Limits on short-range order in an alloy on the centred rectangular lattice

The infinite centred rectangular lattice consists of the integer points (x, y) with x + y even, with metric R² = x² + 2y². A fraction θ of the sites hold solute atoms (n = 1), and the rest host atoms (n = 0). Each symmetry class of pairs has a mean P = ⟨nᵢnⱼ⟩ and a Warren–Cowley parameter α = (P − θ²)/(θ − θ²).

class | R² | example | pairs per site
1 | 3 | (0,0) to (1,1) | 2
3 | 8 | (0,0) to (0,2) | 1
4 | 11 | (0,0) to (3,1) | 2

Bound α₄ from both sides, over all arrangements with (θ, α₁, α₃) = (2/5, −0.2, −0.2), (1/2, −0.75, 0.5), (2/5, 0.8, 0.8), (1/5, −0.25, −0.05), (2/5, −0.4, −0.35), (2/5, −0.6, 0.15), (1/3, −0.5, −0.2) or (1/3, −0.4, −0.05).

An inequality that holds in every state of a small cluster can be averaged over all the cluster's symmetry images. That makes it a linear constraint on the moments (θ, P₁, P₃, P₄) in any configuration, periodic or not. Below, a, b, c, … are the values on a cluster's sites, in order, and brackets give the classes of their pairs. Coexisting domains of periodic structures attain any weighted mean of their moments.

For (2/5, −0.2, −0.2), P = (4 + 6α)/25.
Trivially P₁ ≥ 0, so α₁ ≥ −2/3. Let I be solute atoms only where 3x − y ≡ 0 mod 8 (4-site cell), with moments (1/4, 0, 0, 1/8). Let II be solute atoms only where x ≡ 0 mod 2 (2-site cell), with moments (1/2, 0, 1/2, 0). The mixture (2/5) I + (3/5) II attains it.
On the pair a (0,0), b (1,1) [in class 1], L₁ = ⟨b(1−a)⟩ = θ − P₁ ≥ 0.
P₁ = θ − L₁ ≤ 2/5, so α₁ ≤ 1. Let III be the pure host, with moments (0, 0, 0, 0). Let IV be the pure solute, with moments (1, 1, 1, 1). The mixture (3/5) III + (2/5) IV attains it.

Now fix α₁ = −0.2, so that P₁ = 14/125.
Trivially P₃ ≥ 0, so α₃ ≥ −2/3. Let V be solute atoms only where 2x + y ≡ 0, 1 mod 5 (5-site cell), with moments (2/5, 1/10, 0, 1/5). Let VI be solute atoms only where x − y ≡ 0 mod 4 (2-site cell), with moments (1/2, 1/4, 0, 1/4). The mixture (3/125) III + (22/25) V + (12/125) VI attains it.
On (0,0), (0,2) [in class 3], L₂ = ⟨b(1−a)⟩ = θ − P₃ ≥ 0.
P₃ = θ − L₂ ≤ 2/5, so α₃ ≤ 1. The mixture (39/125) III + (72/125) II + (14/125) IV attains it.

Now fix α₃ = −0.2, so that P₁ = 14/125 and P₃ = 14/125.
On the triangle a (0,0), b (3,1), c (0,2) [ac in class 3; ab, bc in 4], the integer N = a+b+c has ⟨N⟩ = 3θ and ⟨N²⟩ = 3θ + 2P₃ + 4P₄, so (N−1)(N−2) ≥ 0 gives L₃ = 1 − 3θ + P₃ + 2P₄ ≥ 0.
P₄ = (3θ + L₃ − 1 − P₃)/2 ≥ 11/250, so α₄ ≥ −29/60. Let VII be solute atoms only where y ≡ 0 mod 3 (3-site cell), with moments (1/3, 0, 0, 0). Let VIII be solute atoms only where x ≡ 0, 1, 2 mod 6 (6-site cell), with moments (1/2, 1/3, 1/2, 0). The mixture (3/5) VII + (1/50) II + (22/125) VI + (51/250) VIII attains it.
On the sites of L₃, (a−b+c)(a−b+c−1) ≥ 0 gives L₄ = θ + P₃ − 2P₄ ≥ 0.
P₄ = (θ + P₃ − L₄)/2 ≤ 32/125, so α₄ ≤ 2/5. Let IX be solute atoms only where 3x − y ≡ 0, 2 mod 8 (4-site cell), with moments (1/2, 1/8, 1/4, 3/8). The mixture (56/125) I + (44/125) IX + (22/125) VI + (3/125) IV attains it. These bounds on α₄ span 53% of a lone pair's range, −2/3 to 1.

For (1/2, −0.75, 0.5), P = (1 + α)/4, so P₁ = 1/16 and P₃ = 3/8.
P₄ = (3θ + L₃ − 1 − P₃)/2 ≥ 1/16, so α₄ ≥ −3/4. Let X be host atoms only where y ≡ 0 mod 3 (3-site cell), with moments (2/3, 1/3, 1/3, 1/3). The mixture (3/16) VII + (5/8) II + (3/16) X attains it.
On the parallelogram a (2,0), b (−1,1), c (0,0), d (1,1) [bc, cd, da in 1; ab in 4], one of a = b, b ≠ c, c ≠ d, d ≠ a must fail. Their failure rates obey (2θ − 2P₄) + 3(1 − 2θ + 2P₁) ≥ 1, or L₅ = 1 − 2θ + 3P₁ − P₄ ≥ 0.
P₄ = 1 − 2θ + 3P₁ − L₅ ≤ 3/16, so α₄ ≤ −1/4. The mixture (1/2) II + (1/2) IX attains it. These bounds on α₄ span 25% of a lone pair's range, −1 to 1. They rule out α₄ = 0.

For (2/5, 0.8, 0.8), P = (4 + 6α)/25, so P₁ = 44/125 and P₃ = 44/125.
On the parallelogram a (2,0), b (1,1), c (0,0), d (−1,1) [ab, bc, cd in 1; da in 4], one of a = b, b = c, c = d, d ≠ a must fail. Their failure rates obey 3(2θ − 2P₁) + (1 − 2θ + 2P₄) ≥ 1, or L₆ = 2θ − 3P₁ + P₄ ≥ 0.
P₄ = 3P₁ + L₆ − 2θ ≥ 32/125, so α₄ ≥ 2/5. Let XI be solute atoms only where x − y ≡ 0, 2 mod 8 (4-site cell), with moments (1/2, 3/8, 1/4, 1/8). The mixture (54/125) III + (18/125) VIII + (24/125) XI + (29/125) IV attains it.
P₄ = (θ + P₃ − L₄)/2 ≤ 47/125, so α₄ ≤ 9/10. The mixture (57/125) III + (24/125) I + (44/125) IV attains it. These bounds on α₄ span 30% of a lone pair's range, −2/3 to 1. They rule out α₄ = 0.

For (1/5, −0.25, −0.05), P = (1 + 4α)/25, so P₁ = 0 and P₃ = 4/125.
Trivially P₄ ≥ 0, so α₄ ≥ −1/4. The mixture (54/125) III + (63/125) VII + (8/125) II attains it.
P₄ = (θ + P₃ − L₄)/2 ≤ 29/250, so α₄ ≤ 19/40. Let XII be solute atoms only where x ≡ 0 mod 3 (3-site cell), with moments (1/3, 0, 1/3, 1/3). The mixture (29/125) III + (84/125) I + (12/125) XII attains it. These bounds on α₄ span 58% of a lone pair's range, −1/4 to 1.

For (2/5, −0.4, −0.35), P = (4 + 6α)/25, so P₁ = 8/125 and P₃ = 19/250.
P₄ = (3θ + L₃ − 1 − P₃)/2 ≥ 31/500, so α₄ ≥ −49/120. The mixture (3/5) VII + (73/500) II + (31/125) VI + (3/500) VIII attains it.
On a (1,−1), b (−2,0), c (0,0), d (2,0), e (1,1), add these lines, whose means follow the arrows:
  b − (a + c + d + e) → −3θ
  2(ac + ce) + ad + de → 6P₁
  2ae → 2P₃
  −(ab + be) → −2P₄
  cd − bc → 0, in a further class 2, with R² = 4
Over 2⁵ states the least sum is −1, so L₇ = 1 − 3θ + 6P₁ + 2P₃ − 2P₄ ≥ 0.
P₄ = (1 − 3θ + 6P₁ + 2P₃ − L₇)/2 ≤ 21/125, so α₄ ≤ 1/30. The mixture (2/125) I + (21/50) VII + (13/50) V + (38/125) IX attains it. These bounds on α₄ span 27% of a lone pair's range, −2/3 to 1.

For (2/5, −0.6, 0.15), P = (4 + 6α)/25, so P₁ = 2/125 and P₃ = 49/250.
P₄ = (3θ + L₃ − 1 − P₃)/2 ≥ 1/500, so α₄ ≥ −79/120. The mixture (303/500) VII + (173/500) II + (21/500) VIII + (3/500) X attains it.
On a (0,0), b (2,0), c (−1,1), d (1,1), e (0,2), add:
  −(a + d + e) → −3θ
  ac + ad + bd + ce + de → 5P₁
  ae → P₃
  −bc → −P₄
Over 2⁵ states the least sum is −1, so L₈ = 1 − 3θ + 5P₁ + P₃ − P₄ ≥ 0.
P₄ = 1 − 3θ + 5P₁ + P₃ − L₈ ≤ 19/250, so α₄ ≤ −7/20. The mixture (129/250) VII + (21/250) XII + (34/125) II + (16/125) IX attains it. These bounds on α₄ span 19% of a lone pair's range, −2/3 to 1. They rule out α₄ = 0.

For (1/3, −0.5, −0.2), P = (1 + 2α)/9, so P₁ = 0 and P₃ = 1/15.
Trivially P₄ ≥ 0, so α₄ ≥ −1/2. The mixture (1/15) III + (4/5) VII + (2/15) II attains it.
P₄ = (1 − 3θ + 6P₁ + 2P₃ − L₇)/2 ≤ 1/15, so α₄ ≤ −1/5. The mixture (4/5) VII + (1/5) XII attains it. These bounds on α₄ span 20% of a lone pair's range, −1/2 to 1. They rule out α₄ = 0.

For (1/3, −0.4, −0.05), P = (1 + 2α)/9, so P₁ = 1/45 and P₃ = 1/10.
Trivially P₄ ≥ 0, so α₄ ≥ −1/2. The mixture (1/10) III + (7/10) VII + (2/15) II + (1/15) VIII attains it.
P₄ = (1 − 3θ + 6P₁ + 2P₃ − L₇)/2 ≤ 1/6, so α₄ ≤ 1/4. The mixture (16/45) I + (3/10) VII + (1/6) XII + (8/45) IX attains it. These bounds on α₄ span 50% of a lone pair's range, −1/2 to 1.

The searches whose results were kept took 0.05 s, with candidate clusters and inequalities already listed.